A contact force in a linear-plus-quartic potential

(a) A particle on the line has H = −d²/dx² − 2δ(x) + V with V = x⁴/4 − |x|/4 (ħ²/2m = 1). Enclose its lowest energy E₀.
(b) As in (a), with V = x⁴/4 − |x|.

Bounds are rounded outwards (lower ones down, upper ones up). Gaps and percentages come from the rounded numbers as printed.

(a) The ground state is even, so work on x > 0. The energy is ∫(ψ′² + Vψ²) − ψ(0)². Completing the square with any W gives ∫((ψ′ + Wψ)² + Uψ²), with U = V + W′ − W², plus a boundary term. The boundary term is (W(0) − 1)ψ(0)², so W(0) = 1 gives E₀ ≥ inf U.

For W = 1, U = x⁴/4 − x/4 − 1, and
  U + 9/8 = x⁴/4 − x/4 + 1/8 = (x − 2/3)²(x²/4 + x/3 + 19/72) + (5/72)(x − 1/3)² ≥ 0
so E₀ ≥ −9/8 = −1.125.

With W = 1 + ax + bx², inf U is largest near a = −0.0260 and b = 0.232. For W = 1 − x/32 + x²/4, U = x⁴/4 − x/4 + x/2 − 1/32 − (x⁴/16 − x³/64 + 513x²/1024 − x/16 + 1), and
  U + 33/32 = 3x⁴/16 + x³/64 − 513x²/1024 + 5x/16 = (3/16)x²(x − 1)² + (25/64)x(x − 141/160)² + 599x/65536 ≥ 0
so E₀ ≥ −33/32 > −1.032.

Upper bound. In this form of the energy a trial state needs no condition at 0. Take ψ = (1 + 4x/3)φ with φ = e^(−2x), so that ψ′/φ = −8x/3 − 2/3. Averaging over the normalized φ², ⟨xⁿ⁺¹⟩/⟨xⁿ⟩ = (n + 1)/4, so ⟨x⟩ = 1/4, ⟨x²⟩ = 1/8, ⟨x³⟩ = 3/32, ⟨x⁴⟩ = 3/32, ⟨x⁵⟩ = 15/128 and ⟨x⁶⟩ = 45/256. Then
  norm = ⟨16x²/9 + 8x/3 + 1⟩ = 2/9 + 2/3 + 1 = 17/9
  kinetic = ⟨64x²/9 + 32x/9 + 4/9⟩ = 8/9 + 8/9 + 4/9 = 20/9
  potential = ⟨4x⁶/9 + 2x⁵/3 + x⁴/4 − 4x³/9 − 2x²/3 − x/4⟩ = 5/64 + 5/64 + 3/128 − 1/24 − 1/12 − 1/16 = −1/128
Also ψ(0)²/∫φ² = 4, so E₀ ≤ (20/9 − 1/128 − 4)/(17/9) = −121/128 < −0.945.

Take ψ = (1 + 3x/2 + 3x²/2)φ with φ = e^(−5x/2), so that ψ′/φ = −15x²/4 − 3x/4 − 1. Averaging over the normalized φ², ⟨xⁿ⁺¹⟩/⟨xⁿ⟩ = (n + 1)/5, so ⟨x⟩ = 1/5, ⟨x²⟩ = 2/25, ⟨x³⟩ = 6/125, ⟨x⁴⟩ = 24/625, ⟨x⁵⟩ = 24/625, ⟨x⁶⟩ = 144/3125, ⟨x⁷⟩ = 1008/15625 and ⟨x⁸⟩ = 8064/78125. Then
  norm = ⟨9x⁴/4 + 9x³/2 + 21x²/4 + 3x + 1⟩ = 54/625 + 27/125 + 21/50 + 3/5 + 1 = 2903/1250
  kinetic = ⟨225x⁴/16 + 45x³/8 + 129x²/16 + 3x/2 + 1⟩ = 27/50 + 27/100 + 129/200 + 3/10 + 1 = 551/200
  potential = ⟨9x⁸/16 + 9x⁷/8 + 21x⁶/16 + 3x⁵/16 − 7x⁴/8 − 21x³/16 − 3x²/4 − x/4⟩ = 4536/78125 + 1134/15625 + 189/3125 + 9/1250 − 21/625 − 63/1000 − 3/50 − 1/20 = −5177/625000
Also ψ(0)²/∫φ² = 5, so E₀ ≤ (551/200 − 5177/625000 − 5)/(2903/1250) < −0.970.

So −1.032 ≤ E₀ ≤ −0.970, a gap of 45% of the height above the sum of min V and the bare contact level (0.138). Numerically (uncertified) E₀ ≈ −0.9799. On the same scale the lower bounds −1.125 and −1.032 miss it by 105% and 38%, and the upper bounds −0.945 and −0.970 by 25% and 7.2%.

(b) The boundary term is (W(0) − 1)ψ(0)², so W(0) = 1 gives E₀ ≥ inf U.

For W = 1, U = x⁴/4 − x − 1, and
  U + 7/4 = x⁴/4 − x + 3/4 = (x − 1)²(x²/4 + x/2 + 3/4) ≥ 0
so E₀ ≥ −7/4 = −1.75.

With W = 1 + ax, inf U is largest near a = −0.439. For W = 1 − x/2, U = x⁴/4 − x − 1/2 − (x²/4 − x + 1), and
  U + 25/16 = x⁴/4 − x²/4 + 1/16 = (1/4)(x² − 1/2)² ≥ 0
so E₀ ≥ −25/16 > −1.563.

With W = 1 + ax + bx², inf U is largest near a = −0.375 and b = 0.375. For W = 1 − 3x/8 + 3x²/8, U = x⁴/4 − x + 3x/4 − 3/8 − (9x⁴/64 − 9x³/32 + 57x²/64 − 3x/4 + 1), and
  U + 11/8 = 7x⁴/64 + 9x³/32 − 57x²/64 + x/2 = x(x − 1)²(7x/64 + 1/2) ≥ 0
so E₀ ≥ −11/8 = −1.375.

Upper bound. Take ψ = (1 + 2x/3)φ with φ = e^(−5x/3), so that ψ′/φ = −10x/9 − 1. Averaging over the normalized φ², ⟨xⁿ⁺¹⟩/⟨xⁿ⟩ = 3(n + 1)/10, so ⟨x⟩ = 3/10, ⟨x²⟩ = 9/50, ⟨x³⟩ = 81/500, ⟨x⁴⟩ = 243/1250, ⟨x⁵⟩ = 729/2500 and ⟨x⁶⟩ = 6561/12500. Then
  norm = ⟨4x²/9 + 4x/3 + 1⟩ = 2/25 + 2/5 + 1 = 37/25
  kinetic = ⟨100x²/81 + 20x/9 + 1⟩ = 2/9 + 2/3 + 1 = 17/9
  potential = ⟨x⁶/9 + x⁵/3 + x⁴/4 − 4x³/9 − 4x²/3 − x⟩ = 729/12500 + 243/2500 + 243/5000 − 9/125 − 6/25 − 3/10 = −10197/25000
Also ψ(0)²/∫φ² = 10/3, so E₀ ≤ (17/9 − 10197/25000 − 10/3)/(37/25) < −1.251.

Take ψ = (1 + 3x/2 + 7x²/4)φ with φ = e^(−5x/2), so that ψ′/φ = −35x²/8 − x/4 − 1. Averaging over the normalized φ², ⟨xⁿ⁺¹⟩/⟨xⁿ⟩ = (n + 1)/5, so ⟨x⟩ = 1/5, ⟨x²⟩ = 2/25, ⟨x³⟩ = 6/125, ⟨x⁴⟩ = 24/625, ⟨x⁵⟩ = 24/625, ⟨x⁶⟩ = 144/3125, ⟨x⁷⟩ = 1008/15625 and ⟨x⁸⟩ = 8064/78125. Then
  norm = ⟨49x⁴/16 + 21x³/4 + 23x²/4 + 3x + 1⟩ = 147/1250 + 63/250 + 23/50 + 3/5 + 1 = 3037/1250
  kinetic = ⟨1225x⁴/64 + 35x³/16 + 141x²/16 + x/2 + 1⟩ = 147/200 + 21/200 + 141/200 + 1/10 + 1 = 529/200
  potential = ⟨49x⁸/64 + 21x⁷/16 + 23x⁶/16 − 37x⁵/16 − 5x⁴ − 23x³/4 − 3x² − x⟩ = 6174/78125 + 1323/15625 + 207/3125 − 111/1250 − 24/125 − 69/250 − 6/25 − 1/5 = −59911/78125
Also ψ(0)²/∫φ² = 5, so E₀ ≤ (529/200 − 59911/78125 − 5)/(3037/1250) < −1.284.

So −1.375 ≤ E₀ ≤ −1.284, a gap of 20% of the height above the sum of min V and the bare contact level (0.446). Numerically (uncertified) E₀ ≈ −1.3039. On the same scale the lower bounds −1.750, −1.563 and −1.375 miss it by 100%, 58% and 16%, and the upper bounds −1.251 and −1.284 by 12% and 4.5%.